A Lovász matrix for ten Majorana fermions with seven couplings

The γᵢ are Hermitian, with γᵢγⱼ + γⱼγᵢ = 2δᵢⱼ, and act on 32 states, of both fermion parities. A string is a Hermitian product such as iγ₁γ₂, and squares to 1. Enclose the lowest eigenvalue E₀ of
  (a) H = −2iγ₅γ₆ + iγ₇γ₉ − 2γ₁γ₄γ₆γ₁₀ + 3γ₁γ₇γ₈γ₁₀ + 2γ₂γ₅γ₆γ₇ − γ₂γ₅γ₇γ₈ − γ₃γ₄γ₆γ₇
  (b) H = −iγ₅γ₆ − iγ₇γ₉ + γ₁γ₄γ₆γ₁₀ − γ₁γ₇γ₈γ₁₀ + γ₂γ₅γ₆γ₇ − γ₂γ₅γ₇γ₈ + γ₃γ₄γ₆γ₇

Bounds are rounded outwards (lower ones down, upper ones up). Percentages come from the rounded numbers as printed.

(a) These terms anticommute:
  iγ₅γ₆ with γ₁γ₄γ₆γ₁₀, γ₂γ₅γ₇γ₈, γ₃γ₄γ₆γ₇
  iγ₇γ₉ with γ₁γ₇γ₈γ₁₀, γ₂γ₅γ₆γ₇, γ₂γ₅γ₇γ₈, γ₃γ₄γ₆γ₇
  γ₁γ₄γ₆γ₁₀ with γ₂γ₅γ₆γ₇
  γ₁γ₇γ₈γ₁₀ with γ₂γ₅γ₆γ₇, γ₃γ₄γ₆γ₇
  γ₂γ₅γ₆γ₇ with γ₂γ₅γ₇γ₈
  γ₂γ₅γ₇γ₈ with γ₃γ₄γ₆γ₇
On any set of mutually anticommuting strings P, Σ⟨P⟩² ≤ 1, because the operator Σ⟨P⟩P has the mean Σ⟨P⟩² and squares to that same number. These inequalities can be added with weights. The weighted sets
  2 × {iγ₅γ₆, γ₂γ₅γ₇γ₈, γ₃γ₄γ₆γ₇}
  3 × {iγ₅γ₆, γ₁γ₄γ₆γ₁₀}
  5 × {iγ₇γ₉, γ₁γ₇γ₈γ₁₀, γ₂γ₅γ₆γ₇}
add up to 5⟨iγ₅γ₆⟩² + 5⟨iγ₇γ₉⟩² + 3⟨γ₁γ₄γ₆γ₁₀⟩² + 5⟨γ₁γ₇γ₈γ₁₀⟩² + 5⟨γ₂γ₅γ₆γ₇⟩² + 2⟨γ₂γ₅γ₇γ₈⟩² + 2⟨γ₃γ₄γ₆γ₇⟩² ≤ 10. By Cauchy–Schwarz, with each squared coupling divided by its coefficient in that sum,
  ⟨H⟩² ≤ 10·(4/5 + 1/5 + 4/3 + 9/5 + 4/5 + 1/2 + 1/2) = 178/3,
so E₀ ≥ −7.7029.

The strings γ₁γ₄γ₆γ₁₀, iγ₅γ₆, γ₃γ₄γ₆γ₇, iγ₇γ₉, γ₂γ₅γ₆γ₇ form an odd cycle in which only neighbours anticommute, so such sets need not be optimal. Write H = Σ hₖPₖ, in the order of H's terms. For a real symmetric N ⪰ 0, the operator Σ NₖₗPₖPₗ is a sum of squares, and the entries of anticommuting pairs drop out of it. With Nₖₗ = −4hₖhₗ for commuting pairs, take N =
  [19, 8, 8, 24, 16, 14, 6]
  [8, 5, 8, 12, 6, 4, 1]
  [8, 8, 33, 24, 2, −8, −8]
  [24, 12, 24, 38, 18, 12, 3]
  [16, 6, 2, 18, 16, 15, 8]
  [14, 4, −8, 12, 15, 19, 10]
  [6, 1, −8, 3, 8, 10, 7]
It is positive semidefinite, since
  xᵀNx = (1/5)(8x₁ + 5x₂ + 8x₃ + 12x₄ + 6x₅ + 4x₆ + x₇)² + (1/155)(31x₁ − 24x₃ + 24x₄ + 32x₅ + 38x₆ + 22x₇)² + (1/2108)(−82x₃ − 42x₄ + 68x₅ + 73x₆ + 70x₇)² + (1/1564)(−118x₃ − 48x₄ + 47x₆ + 46x₇)² + (1/2323)(101x₃ + 75x₄ − 49x₆)² + (1/30704)(152x₄ + 201x₆)² + (59/304)x₆².
All cross terms cancel in 4H² + Σ NₖₗPₖPₗ = 4·24 + 137. So H² ≤ 233/4 and E₀ ≥ −√233/2 ≥ −7.6322.

For an upper bound, start from the uniform mixture with γ₂γ₅γ₇γ₈ = γ₁γ₄γ₆γ₁₀ = 1, γ₁γ₇γ₈γ₁₀ = −1. With c = cos θ and s = sin θ, U = exp(iθG/2) has U†PU = cP + i·sPG if P anticommutes with G. Apply U in turn for
  G = γ₂γ₆γ₇γ₈, c₁ = 4/5, s₁ = −3/5
  G = iγ₁γ₂γ₅γ₆γ₈γ₁₀, c₂ = 12/13, s₂ = −5/13
  G = γ₁γ₈γ₉γ₁₀, c₃ = 24/25, s₃ = 7/25
Only products of the fixed strings have nonzero means in the starting state, so ⟨iγ₅γ₆⟩ = −s₁ = 3/5, ⟨iγ₇γ₉⟩ = −c₂s₃ = −84/325, ⟨γ₁γ₄γ₆γ₁₀⟩ = c₁c₂ = 48/65, ⟨γ₁γ₇γ₈γ₁₀⟩ = −c₂c₃ = −288/325, ⟨γ₂γ₅γ₆γ₇⟩ = s₂ = −5/13, ⟨γ₂γ₅γ₇γ₈⟩ = c₁c₂c₃ = 1152/1625, ⟨γ₃γ₄γ₆γ₇⟩ = 0. This gives ⟨H⟩ = −2·(3/5) − 84/325 − 2·(48/65) + 3·(−288/325) + 2·(−5/13) − 1152/1625 = −7.072.

Hence −7.6322 ≤ E₀ ≤ −7.072, a gap of 7.9% of the trial energy's depth below the spectrum's mean (at 0). Numerically (uncertified) E₀ ≈ −7.2450, so the lower bound has 69% of the slack.

(b) The weighted sets
  4 × {iγ₅γ₆, γ₂γ₅γ₇γ₈, γ₃γ₄γ₆γ₇}
  1 × {iγ₇γ₉, γ₂γ₅γ₆γ₇, γ₂γ₅γ₇γ₈}
  2 × {iγ₅γ₆, γ₁γ₄γ₆γ₁₀}
  2 × {γ₁γ₄γ₆γ₁₀, γ₂γ₅γ₆γ₇}
  2 × {iγ₇γ₉, γ₁γ₇γ₈γ₁₀, γ₃γ₄γ₆γ₇}
  3 × {iγ₇γ₉, γ₁γ₇γ₈γ₁₀, γ₂γ₅γ₆γ₇}
add up to 6⟨iγ₅γ₆⟩² + 6⟨iγ₇γ₉⟩² + 4⟨γ₁γ₄γ₆γ₁₀⟩² + 5⟨γ₁γ₇γ₈γ₁₀⟩² + 6⟨γ₂γ₅γ₆γ₇⟩² + 5⟨γ₂γ₅γ₇γ₈⟩² + 6⟨γ₃γ₄γ₆γ₇⟩² ≤ 14. By Cauchy–Schwarz,
  ⟨H⟩² ≤ 14·(1/6 + 1/6 + 1/4 + 1/5 + 1/6 + 1/5 + 1/6) = 553/30,
so E₀ ≥ −4.2935.

With Nₖₗ = −5hₖhₗ for commuting pairs, take N =
  [6, −5, −2, −5, 5, 3, −3]
  [−5, 6, 5, 5, −3, −1, 1]
  [−2, 5, 12, 5, 2, 5, −5]
  [−5, 5, 5, 10, −3, −5, 1]
  [5, −3, 2, −3, 6, 5, −5]
  [3, −1, 5, −5, 5, 10, −5]
  [−3, 1, −5, 1, −5, −5, 6]
It is positive semidefinite, since
  xᵀNx = (1/6)(6x₁ − 5x₂ − 2x₃ − 5x₄ + 5x₅ + 3x₆ − 3x₇)² + (1/18)(−3x₂ − 12x₃ − 3x₄ − 5x₅ − 7x₆ + 9x₇)² + (1/12)(4x₂ + 4x₃ + x₄ + x₅ + x₆)² + (1/2)(2x₃ + x₄ + x₆)² + (17/396)(−9x₄ + x₅ + 11x₆)² + (7/22)(2x₄ + x₅)².
All cross terms cancel in 5H² + Σ NₖₗPₖPₗ = 5·7 + 56. So H² ≤ 91/5 and E₀ ≥ −4.2662.

For an upper bound, start from the uniform mixture with γ₂γ₅γ₇γ₈ = γ₁γ₇γ₈γ₁₀ = 1, γ₁γ₄γ₆γ₁₀ = −1. Apply U in turn for
  G = γ₁γ₈γ₉γ₁₀, c₁ = 15/17, s₁ = 8/17
  G = γ₁γ₄γ₅γ₁₀, c₂ = 15/17, s₂ = −8/17
  G = iγ₁γ₃γ₄γ₆γ₈γ₁₀, c₃ = 12/13, s₃ = 5/13
  G = iγ₁γ₂γ₅γ₆γ₈γ₁₀, c₄ = 24/25, s₄ = 7/25
Then ⟨iγ₅γ₆⟩ = −s₂c₃ = 96/221, ⟨iγ₇γ₉⟩ = s₁ = 8/17, ⟨γ₁γ₄γ₆γ₁₀⟩ = −c₂c₄ = −72/85, ⟨γ₁γ₇γ₈γ₁₀⟩ = c₁c₃c₄ = 864/1105, ⟨γ₂γ₅γ₆γ₇⟩ = −c₁c₃s₄ = −252/1105, ⟨γ₂γ₅γ₇γ₈⟩ = c₁c₂c₃c₄ = 2592/3757, ⟨γ₃γ₄γ₆γ₇⟩ = −c₁s₃c₄ = −72/221. This gives ⟨H⟩ = −96/221 − 8/17 − 72/85 − 864/1105 − 252/1105 − 2592/3757 − 72/221 ≤ −3.7776.

Hence −4.2662 ≤ E₀ ≤ −3.7776, a gap of 13% of the trial energy's depth below the spectrum's mean (at 0). Numerically E₀ ≈ −3.9067, so the lower bound has 74% of the slack.